Bazley's bounds for two electrons on a sphere

Two electrons on the surface of a sphere in ℝ³ have H = −½(∇₁² + ∇₂²) + V, with V = 5/r along the chord r, for unit radius. For a radius of 5 bohr the energy is E/25 hartree. E is the lowest level of symmetry ³P°, whose states are functions of r times z₁ − z₂.

Bounds are rounded outwards (lower ones down, upper ones up). Gaps and other percentages come from the printed numbers.

Write the state as f(r) times the free state with orbital momenta 0 and 1. On f, H = 1 + K + V, and means ⟨…⟩ have the weight r³ on [0, 2]. Here Krᵏ = ¼k(k + 4) rᵏ − k(k + 2) rᵏ⁻², so Kr² = −8 + 3r² and Kr⁴ = −24r² + 8r⁴. ⟨Krᵏ⟩ = 0 and ⟨r⟩ = 8/5 give ⟨r⁻¹⟩ = 2/3, ⟨r²⟩ = 8/3, ⟨r³⟩ = 32/7, ⟨r⁴⟩ = 8, ⟨r⁵⟩ = 128/9, ⟨r⁶⟩ = 128/5, ⟨r⁷⟩ = 512/11, ⟨r⁸⟩ = 256/3 and ⟨r⁹⟩ = 2048/13.

K has eigenfunctions f₀ = 1, f₁ = 1 − (3/8)r² and f₂ = 1 − r² + (5/24)r⁴, at 0, 3 and 8, and ⟨f₁²⟩ = ⟨1 − (3/4)r² + (9/64)r⁴⟩ = 1 − 2 + 9/8 = 1/8 and ⟨f₂²⟩ = ⟨1 − 2r² + (17/12)r⁴ − (5/12)r⁶ + (25/576)r⁸⟩ = 1 − 16/3 + 34/3 − 32/3 + 100/27 = 1/27. If P projects on the first n, Schwarz's inequality gives Bazley's V ≥ P(PV⁻¹P)⁻¹P. K plus this smaller operator is an n × n matrix with all other levels untouched, so its levels are lower bounds. V⁻¹ = r/5 needs
⟨f₀|r|f₀⟩ = ⟨r⟩ = 8/5
⟨f₀|r|f₁⟩ = ⟨r − (3/8)r³⟩ = 8/5 − 12/7 = −4/35
⟨f₁|r|f₁⟩ = ⟨r − (3/4)r³ + (9/64)r⁵⟩ = 8/5 − 24/7 + 2 = 6/35
⟨f₀|r|f₂⟩ = ⟨r − r³ + (5/24)r⁵⟩ = 8/5 − 32/7 + 80/27 = −8/945
⟨f₁|r|f₂⟩ = ⟨r − (11/8)r³ + (7/12)r⁵ − (5/64)r⁷⟩ = 8/5 − 44/7 + 224/27 − 40/11 = −268/10395
⟨f₂|r|f₂⟩ = ⟨r − 2r³ + (17/12)r⁵ − (5/12)r⁷ + (25/576)r⁹⟩ = 8/5 − 64/7 + 544/27 − 640/33 + 800/117 = 6616/135135.
Normalized, V⁻¹ ≈ [[0.3200, −0.06465, −0.008798], [−0.06465, 0.2743, −0.07578], [−0.008798, −0.07578, 0.2644]], which is inverted before rounding.
n = 1 gives the level 5/(8/5) ≈ 3.125, but f₁ stays at 3, so only E − 1 ≥ 3.
For n = 2, inverting and adding K gives [[3.281, 0.773], [0.773, 6.828]], with lowest eigenvalue 5.0545 − √(1.7735² + 0.773²) ≈ 3.120 < 8, so E − 1 ≥ 3.119.
For n = 3, inverting and adding K gives [[3.313, 0.881, 0.363], [0.881, 7.194, 1.231], [0.363, 1.231, 12.148]], with lowest eigenvalue 3.121 < 15, so E − 1 ≥ 3.121.

From above, ⟨1/r − (3/8)r⟩ = 2/3 − 3/5 = 1/15 and ⟨1/r − (3/4)r + (9/64)r³⟩ = 2/3 − 6/5 + 9/14 = 23/210 give the Ritz matrix [[3.3333333, 0.9428090], [0.9428090, 7.3809524]], with lowest eigenvalue 5.35714285 − √(2.02380955² + 0.9428090²) ≈ 3.125. Here are the bounds on E − 1, with gaps relative to V's shift of this level, about 3.12.
n | lower | upper | gap
1 | 3.000 | 3.334 | 11%
2 | 3.1199 | 3.1246 | 0.15%
4 | 3.12173 | 3.12234 | 0.020%
8 | 3.122100 | 3.122174 | 0.0024%
16 | 3.1221542 | 3.1221632 | 0.00029%
32 | 3.1221613 | 3.1221625 | 3.8×10⁻⁵%
The last step divides the gap by 0.00029/(3.8×10⁻⁵) ≈ 7.6 ≈ 2^2.9, and 94% of the rest is the lower bound's, measured from the middle of the final enclosure. Even functions miss the cusp f′(0)/f(0) = 5/3. Inner projections and Rayleigh–Ritz on 4 powers of r, odd ones included (10 ms), give 3.12216243112 ≤ E − 1 ≤ 3.12216243198. Altogether 4.12216243112 ≤ E ≤ 4.12216243198.